30 bosons on Haldane's sphere at 2l = 8 with softened Coulomb repulsion

N = 30 bosons share the 9 orbitals of one Landau level on a sphere, a finite shell with l = 4. That is the value 2l = (1/3) N − 2 of the Read–Rezayi ν = 3 state. With n_m the number of pairs of angular momentum 2l − m (m even), and Haldane's pseudopotentials V_m as coefficients,
H = 0.2943 n₀ + 0.2483 n₂ + 0.2243 n₄ + 0.2118 n₆ + 0.207 n₈.
These are the rounded values for 1/√(r² + 9) (in units of e²/εℓ) in the n = 0 Landau level, with r the chord in magnetic lengths ℓ and radius √4. There is no neutralizing background. Bound the ground-state energy E.

Bounds are rounded outwards (lower ones down, upper ones up), and the certificate's constant down. Gaps come from the printed numbers, and the shares of the excess are rounded to sum to 100%.

The 5 numbers n_m ≥ 0 sum to 435. Spread evenly over the pair states they give 111.318, the mean energy of all 4.9×10⁷ states. The occupations 7 0 0 0 16 0 0 0 7 of the L_z orbitals give E ≤ 108.445. An unrestricted condensate (0.1 s) gives E ≤ 108.755. The best vector in 684,572 occupation states (77 s) gives E ≤ 107.911. Gaps to the best upper bound are given as shares of the 3.407 gained below that mean.

Minimizing ⟨H⟩ over mean n_m, under conditions that every state obeys, bounds E from below. The rank-k density multipole has the square G_k = 30 + 2 Σ R_k(m) n_m ≥ 0, where the 6j symbol in R_k(m) = 9(−1)^m{4 4 8−m; 4 4 k} makes it a polynomial in x = (8 − m)(9 − m)/40 − 1: R₁ = x, R₂ = (120 x² + 3 x − 40)/77.
With G₁ alone, the minimum 106.406 has n₂ ≈ 368.18 and n₄ = 735/11, where R₁ ≈ 0.050, −0.500 and G₁ = 0. Dually, with rounded multipliers, every V_m ≥ 0.2461 + 0.0436 R₁, and Σ R_k n_m ≥ −15, so E ≥ 435·0.2461 − 15·0.0436 ≥ 106.399.
With G₁ and G₂ alone, the minimum 107.784 has n₀ = 665/9, n₂ = 820/3 and n₈ = 790/9, where R₂ ≈ 0.509, −0.514, 1.000 and G₁ = G₂ = 0. Dually, again with rounded multipliers, every V_m ≥ 0.2497 + 0.0506 R₁ + 0.0078 R₂, so E ≥ 435·0.2497 − 15·0.0584 ≥ 107.743.
With G₁, …, G₃ alone, the minimum 107.870 has n₀ ≈ 90.31, n₂ ≈ 215.45, n₄ ≈ 33.78 and n₆ ≈ 95.45, where R₃ ≈ 0.255, −0.155, 0.474, −0.217 and G₁ = G₂ = G₃ = 0.
Each row gives the bound, and the multipole that its minimum violates most, both from unrounded n_m.
conditions | E ≥ | gap | worst multipole | time
G_k, k ≤ 1 | 106.406 | 44% | G₂ = −368 | <1 ms
G_k, k ≤ 2 | 107.784 | 3.7% | G₃ = −192 | <1 ms
G_k, k ≤ 3 | 107.870 | 1.2% | all ≥ 0 | <1 ms
Onsager's choice, subtracting the potential's own multipole expansion, gives 107.842 (gap 2.0%).

A rounded certificate for the full linear program subtracts
0.02501 G₁ + 0.00395 G₂ + 0.00051 G₃
from H, leaving the constant −0.884100 and pair energies ≥ 0.250002. So E ≥ 435·0.250002 − 0.884100 ≥ 107.866. The best trial state's excess of 0.045 over that sits, by unrounded values, in G₂ (49%), G₃ (40%), n₂ (5%) and n₈ (4%), with the other 2% in smaller terms. The unrounded certificate, which isn't printed, proves the stronger 107.870.

In all, 107.870 ≤ E ≤ 107.911, with the lower bound from the unrounded certificate.

The mean n_m at each optimum, and the structure factor from all the unrounded n_m (uncertified):
m | x | spread evenly | linear program | best trial
0 | 0.80 | 164.33 | 90.31 | 95.90
2 | 0.05 | 125.67 | 215.45 | 192.84
4 | −0.50 | 87.00 | 33.78 | 70.95
6 | −0.85 | 48.33 | 95.45 | 62.81
8 | −1.00 | 9.67 | 0 | 12.50
G_k/30 for k = 1, …, 8, linear program: 0, 0, 0, 5.29, 9.31, 1.59, 4.27, 4.54.
Best trial: 0.00, 0.18, 1.14, 5.36, 6.20, 4.12, 3.77, 4.50.

Adding ⟨H⟩ ≤ 107.911 and extremizing each quantity proves that every ground state has 90.31 ≤ ⟨n₀⟩ ≤ 99.87, 168.06 ≤ ⟨n₂⟩ ≤ 215.65, 24.12 ≤ ⟨G₅⟩ ≤ 279.55 and G₁ ≤ 1.63. As L(L + 1) = 20 G₁, its angular momentum is L ≤ 5, out of a possible 120.